Is the CCSD density matrix that of any state? Bromine trifluoride (BrF₃) with Br–F2 at 3.6 Å, (4e, 4o)

The model geometry is planar C2v, with these bond lengths in Å: Br–F1 1.75; Br–F2, Br–F3 1.81. Angle: F1–Br–F2 86°. From there Br–F2 is set to 3.6 Å, the pieces moving rigidly. H is the Coulomb Hamiltonian of 4 electrons in the 4 natural orbitals of a ¹A′ CASSCF/cc-pVDZ solution, with 29 inner orbitals (21 a′, 8 a″) kept full. This finite model is defined by its integrals in double precision, and its lower bounds say nothing about the continuum.

Orbitals (Cs labels; main atomic weights):
1 (a′): σ(Br–F1); F1 2p 66%, Br 4p 30%
2 (a′): mixed; F2 2p 51%, Br 4p 33%
3 (a′): σ*(Br–F2, Br–F3); F2 2p 48%, Br 4p 35%
4 (a′): σ*(Br–F1); Br 4p 48%, F1 2p 24%, non-valence 12%

The determinant Φ with occupations |2200⟩ lies at −2870.1697 hartree. E is H's lowest singlet eigenvalue, in millihartree (mEh) from there, and −E will be called the correlation energy. Which positivity conditions do the CCSD moments break, and does that take the CCSD energy below E?

Energy bounds are rounded outwards (lower ones down, upper ones up), and the Hartree–Fock, MP2, CCSD and CCSD(T) energies towards E. The bounds' gaps, and the percentages that follow, come from the printed numbers, and are rounded up where marked ≤.

⟨H⟩ is linear in the one- and two-electron density matrices (the moments), so its minimum under conditions that every state obeys is a lower bound, here certified in interval arithmetic. The minimizing moments are called the optimum. With annihilators a, occupations n = a†a and their total N, ⟨B†B⟩ ≥ 0 for any linear combination B of monomials aa (D), a†a† (Q) or a†a (G). For aaa (T1) or a†aa (T2), the three-electron terms cancel in ⟨B†B + BB†⟩ ≥ 0. The moments are spin-invariant, and obey the sum rules ⟨X(N − 4)⟩ = ⟨XS_z⟩ = 0 for X = 1 or a†a.

Full CI (20 ¹A′ functions) gives a state Ψ with the leading weights |2200⟩ 0.529, |2020⟩ 0.445, |0202⟩ 0.011, |0022⟩ 0.0089, |0211⟩ 0.0020, |1102⟩ 0.0015. Ψ proves E ≤ −279.730 and is numerically exact, so a lower bound's gap to that is its own slack. MP2, CCSD (iterated from the CISD amplitudes) and CCSD(T) are floating-point values for the same H, on the restricted Hartree–Fock solution that Φ relaxes to. Its HOMO–LUMO gap is 0.17 hartree. In mEh from Φ, it lies at −30.449, MP2 at −219.523, CCSD at −276.466 and CCSD(T) at −282.353.

The CCSD moments are symmetrized matrix elements between its left (Λ) and right states. They obey the sum rules and give its energy, but since the two states differ, squares need not be positive. Like the optima, they are uncertified. In this selection, n with no arrow counts both spins.
rounded mean of | Ψ | CCSD | DQG+T1+T2 | DQG
n₁ | 1.951 | 1.955 | 1.951 | 1.951
n₂ | 1.086 | 1.100 | 1.086 | 1.087
n₃ | 0.914 | 0.901 | 0.914 | 0.913
n₄ | 0.049 | 0.044 | 0.049 | 0.049
a†₃↑a†₃↓a₂↓a₂↑ | −0.495 | −0.496 | −0.495 | −0.494
a†₄↑a†₄↓a₁↓a₁↑ | −0.137 | −0.139 | −0.137 | −0.137

An eigenvalue is the least value of a condition's mean square over B with coefficients of norm 1. For the CCSD moments:
condition | eigenvalue | its operator B
D | −0.0019 | 0.56 a₄↓a₄↑ + 0.51 a₄↓a₃↑ − 0.51 a₄↑a₃↓ + 0.25 a₃↓a₃↑ + 0.24 a₂↓a₂↑ + …
Q | −0.0016 | 0.61 a†₁↑a†₁↓ + 0.52 a†₁↑a†₂↓ − 0.52 a†₁↓a†₂↑ + 0.15 a†₂↑a†₃↓ − 0.15 a†₂↓a†₃↑ + …
G | −0.0019 | 0.42 a†₂↑a₄↑ + 0.42 a†₂↓a₄↓ + 0.41 a†₁↑a₄↑ + 0.41 a†₁↓a₄↓ + 0.28 a†₁↑a₃↑ + …
T1 | −0.0019 | 0.49 a₄↑a₂↓a₂↑ + 0.43 a₄↑a₃↓a₃↑ − 0.39 a₄↑a₂↓a₁↑ + 0.38 a₄↑a₂↑a₁↓ + 0.30 a₃↑a₂↓a₂↑ + …
T2 | −0.0080 | 0.59 a†₂↓a₃↓a₃↑ − 0.43 n₃↓a₂↑ − 0.42 n₃↑a₂↑ + 0.34 n₂↓a₂↑ − 0.19 n₄↓a₂↑ + …

CCSD violates D, for example on orbitals 3 [σ*(Br–F2, Br–F3)] and 4 [σ*(Br–F1)]. For B = a₄↑a₃↑, B†B = n₃↑n₄↑ has the mean 0.0103 in Ψ, but −0.0005 in CCSD.

CCSD violates G, for example on orbitals 1 [σ(Br–F1)], 2 [mixed], 3 [σ*(Br–F2, Br–F3)] and 4 [σ*(Br–F1)]. Take B₁ = a†₁↑a₃↓ and B₂ = a†₂↑a₄↓.
rounded mean of | Ψ | CCSD
B₁†B₁ = (1−n₁↑)n₃↓ = n₃↓ − n₁↑n₃↓ | 0.0113 | 0.0006
B₂†B₂ = (1−n₂↑)n₄↓ = n₄↓ − n₂↑n₄↓ | 0.0111 | 0.0001
B₁†B₂ = a†₃↓a₁↑a†₂↑a₄↓ = −a†₂↑a†₃↓a₄↓a₁↑ | 0.0009 | 0.0008
In the last column the cross term's size exceeds the Cauchy–Schwarz limit √(0.0006×0.0001) = 0.0002. For B = B₁ − B₂, ⟨B†B⟩ = 0.0006 + 0.0001 − 2×0.0008 = −0.0009, against 0.0206 in Ψ.

CCSD violates T1, for example on orbitals 1 [σ(Br–F1)], 2 [mixed], 3 [σ*(Br–F2, Br–F3)] and 4 [σ*(Br–F1)]. Take B₁ = a₄↑a₃↓a₃↑, B₂ = a₄↑a₂↓a₂↑ and B₃ = a₄↑a₂↑a₁↓ (braces are anticommutators).
rounded mean of | Ψ | CCSD
{B₁†, B₁} = n₃↑n₃↓n₄↑ + (1−n₃↑)(1−n₃↓)(1−n₄↑) = 1 − n₃↑ − n₃↓ − n₄↑ + n₃↑n₃↓ + n₃↑n₄↑ + n₃↓n₄↑ | 0.5385 | 0.5262
{B₂†, B₂} = n₂↑n₂↓n₄↑ + (1−n₂↑)(1−n₂↓)(1−n₄↑) | 0.4563 | 0.4706
{B₃†, B₃} = n₁↓n₂↑n₄↑ + (1−n₁↓)(1−n₂↑)(1−n₄↑) | 0.0008 | 0.0007
{B₁†, B₂} = [n₄↑ + (1−n₄↑)]a†₃↑a†₃↓a₂↓a₂↑ = a†₃↑a†₃↓a₂↓a₂↑ | −0.4947 | −0.4956
{B₁†, B₃} = [n₄↑ + (1−n₄↑)]a†₃↑a†₃↓a₂↑a₁↓ = a†₃↑a†₃↓a₂↑a₁↓ | 0.0061 | 0.0099
{B₂†, B₃} = −[n₂↑n₄↑ − (1−n₂↑)(1−n₄↑)]a†₂↓a₁↓ = (1 − n₂↑ − n₄↑)a†₂↓a₁↓ | −0.0063 | −0.0120
For B = 6B₁ + 7B₂ + 13B₃, the last column gives ⟨B†B + BB†⟩ = 36×0.5262 + 49×0.4706 + 169×0.0007 − 84×0.4956 + 156×0.0099 − 182×0.0120 = −0.1491, against 0.1301 in Ψ.

CCSD violates T2, for example on orbitals 1 [σ(Br–F1)], 2 [mixed] and 3 [σ*(Br–F2, Br–F3)]. Take B₁ = a†₂↓a₃↓a₃↑, B₂ = n₁↑a₂↑ and B₃ = n₃↓a₂↑, with {B₁†, B₂} = 0.
rounded mean of | Ψ | CCSD
{B₁†, B₁} = (1−n₂↓)n₃↑n₃↓ + n₂↓(1−n₃↑)(1−n₃↓) = n₂↓ − n₂↓n₃↑ − n₂↓n₃↓ + n₃↑n₃↓ | 0.9946 | 0.9963
{B₂†, B₂} = n₁↑n₂↑ + n₁↑(1−n₂↑) | 0.9755 | 0.9776
{B₃†, B₃} = n₂↑n₃↓ + (1−n₂↑)n₃↓ | 0.4571 | 0.4507
{B₁†, B₃} = a†₃↓a₃↓a₂↑a†₃↑a†₃↓a₂↓ = −a†₃↑a†₃↓a₂↓a₂↑ | 0.4947 | 0.4956
{B₂†, B₃} = n₁↑n₂↑n₃↓ + n₁↑(1−n₂↑)n₃↓ = n₁↑n₃↓ | 0.4457 | 0.4501
For B = 7B₁ + 6B₂ − 14B₃, the last column gives ⟨B†B + BB†⟩ = 49×0.9963 + 36×0.9776 + 196×0.4507 − 196×0.4956 − 168×0.4501 = −0.4049, against 1.6062 in Ψ.

The lower bounds L are:
conditions | L | gap over −E | seconds
DQ | −312.423 | 12% | 0.01
DQG | −279.912 | 0.065% | 0.03
DQG+T1 | −279.733 | 0.0011% | 0.03
DQG+T1+T2 | −279.731 | ≤ 0.00036% | 0.08
Each comes with an identity ⟨H⟩ − L = a sum of squares, which holds for any moments that obey the sum rules. Split by condition, the certificates found give, in mEh:
certificate | moments | D | Q | G | T1 | T2 | rounding | ⟨H⟩ − L
DQ | Ψ | 17.180 | 15.511 | – | – | – | 0.002 | 32.693
DQ | CCSD | 18.621 | 17.337 | – | – | – | −0.001 | 35.957
DQG | Ψ | 0.014 | 0.005 | 0.161 | – | – | 0.002 | 0.182
DQG | CCSD | 0.167 | 0.577 | 2.702 | – | – | 0.000 | 3.446
DQG+T1 | Ψ | 0.000 | 0.000 | 0.000 | 0.000 | – | 0.003 | 0.003
DQG+T1 | CCSD | 1.010 | 1.405 | 0.131 | 0.722 | – | −0.001 | 3.267
DQG+T1+T2 | Ψ | 0.000 | 0.000 | 0.000 | 0.000 | 0.000 | 0.001 | 0.001
DQG+T1+T2 | CCSD | 0.495 | 0.169 | 0.001 | 0.244 | 2.356 | 0.000 | 3.265

CCSD is at least 3.264 mEh above E (about 1.2% of −E), although no state has its moments. DQG already shows that CCSD(T) is below E, and DQG+T1+T2 puts it at least 2.622 mEh below (about 0.94% of −E). MP2 is at least 60.207 mEh above E (about 22% of −E).